13 repelling beads joined by 20 springs

Classical beads a to m move in three dimensions. Each of the springs ab, ae, bc, bk, bm, cd, ci, de, dh, ef, em, fg, gh, gl, gm, hi, ij, jk, jl, jm has the energy r²/2, and each of the 78 pairs of beads adds 1/r, r being their distance. Springs can cross. Enclose the lowest energy E₀.

Bounds are rounded outwards (lower ones down, upper ones up), the best c down, and energies in other dimensions up. Gaps come from the printed bounds.

For any w > 0, 1/r ≥ m(w) − wr²/2 with m = (3/2)w^(1/3), and equality at w = 1/r³. Giving each pair a weight w leaves Σ m(w) plus a quadratic form in the positions, with the matrix Ω = L − L(w), where L is the springs' graph Laplacian and L(w) that of the weights. So Ω ⪰ 0 proves E₀ ≥ Σ m(w).

Equal weights. The degrees are 2, 4, 3, 3, 4, 2, 4, 3, 3, 4, 2, 2, 4, and det(λ − L) = λ(λ − 2)(λ² − 9λ + 19)(λ³ − 9λ² + 23λ − 16)²(λ³ − 11λ² + 33λ − 26). Its lowest nonzero root, 1.1392, must cover the eigenvalue 13w of L(w), so w = 0.08763 (rounded down) and E₀ ≥ 51.96.

Paths. There are 20, 36, 20, 2 pairs at graph distances D = 1, 2, 3, 4. Try w = c/D³. By Cauchy–Schwarz a pair's r² is at most D times the sum of r² along a shortest path, so it loads each spring there by c/D², shared equally among such paths. The loads, divided by c, are
bc de gh ij: 1 + 5/4 + 3/9 = 2.5833
bm em gm jm: 1 + 4/4 + (10/3)/9 + (2/3)/16 = 2.412
cd ci dh hi: 1 + 3/4 + (10/3)/9 = 2.1204
ab ae bk ef fg gl jk jl: 1 + 3/4 + (8/3)/9 + (2/3)/16 = 2.088
Loads up to 1 keep Ω ⪰ 0, so c ≈ 0.3871. The unrounded c gives m ≈ 1.0932, 0.5466, 0.3644, 0.2733 and E₀ ≥ 49.37. Testing Ω directly allows c = 0.5432, for 55.27.

Free weights. E is convex in the Gram matrix of the beads, so its minimum in 12 dimensions is easy to find, and its unrounded distances give the best w, here rounded down.
pairs | D | r | w | m
ab ae bk ef fg gl jk jl | 1 | 1.372 | 0.386 | 1.09216
bc de gh ij | 1 | 1.487 | 0.304 | 1.00859
bm em gm jm | 1 | 1.378 | 0.381 | 1.08743
cd ci dh hi | 1 | 1.320 | 0.434 | 1.13568
ac ad ck df fh hl ik il | 2 | 2.267 | 0.0858 | 0.66159
af ak fl kl | 2 | 2.644 | 0.0541 | 0.56731
am fm km lm | 2 | 1.870 | 0.153 | 0.80227
bd bi ce cj dg eh gi hj | 2 | 2.168 | 0.0981 | 0.69180
be bj eg gj | 2 | 1.886 | 0.149 | 0.79522
bg ej | 2 | 2.667 | 0.0527 | 0.56238
ch di | 2 | 1.867 | 0.153 | 0.80227
cm dm hm im | 2 | 2.011 | 0.122 | 0.74395
ag aj bf bl ek el fj gk | 3 | 2.989 | 0.0374 | 0.50163
ah ai cf cl dk dl fi hk | 3 | 3.174 | 0.0312 | 0.47222
bh cg dj ei | 3 | 2.681 | 0.0518 | 0.55916
al fk | 4 | 3.739 | 0.0191 | 0.40096
Ω has the diagonal 0.639, 1.87, 1.071, 1.071, 1.87, 0.639, 1.87, 1.071, 1.071, 1.87, 0.639, 0.639, 1.376, and exact elimination finds only the positive pivots 0.639, 1.28, 0.765, 0.719, 0.672, 0.315, 1.06, 0.385, 0.06, 0.130, 0.006, 0.006. So E₀ ≥ 57.684. Weights of 14 digits (0.01 s) give 57.717881, and with the best of 150 descents in 3D,
57.717881 ≤ E₀ ≤ 57.717882.

Relative to the upper bound, the gap is 10% with equal weights, 14% with paths, 4.2% with the best c and under 0.0001% with free weights. The relaxed optimum spans 3 dimensions (numerically), with Σx² = 12.3, 12.3, 7.69 along its principal axes. The best energies found in 1D (86.2631) and in 2D (62.2714) obey the same bound.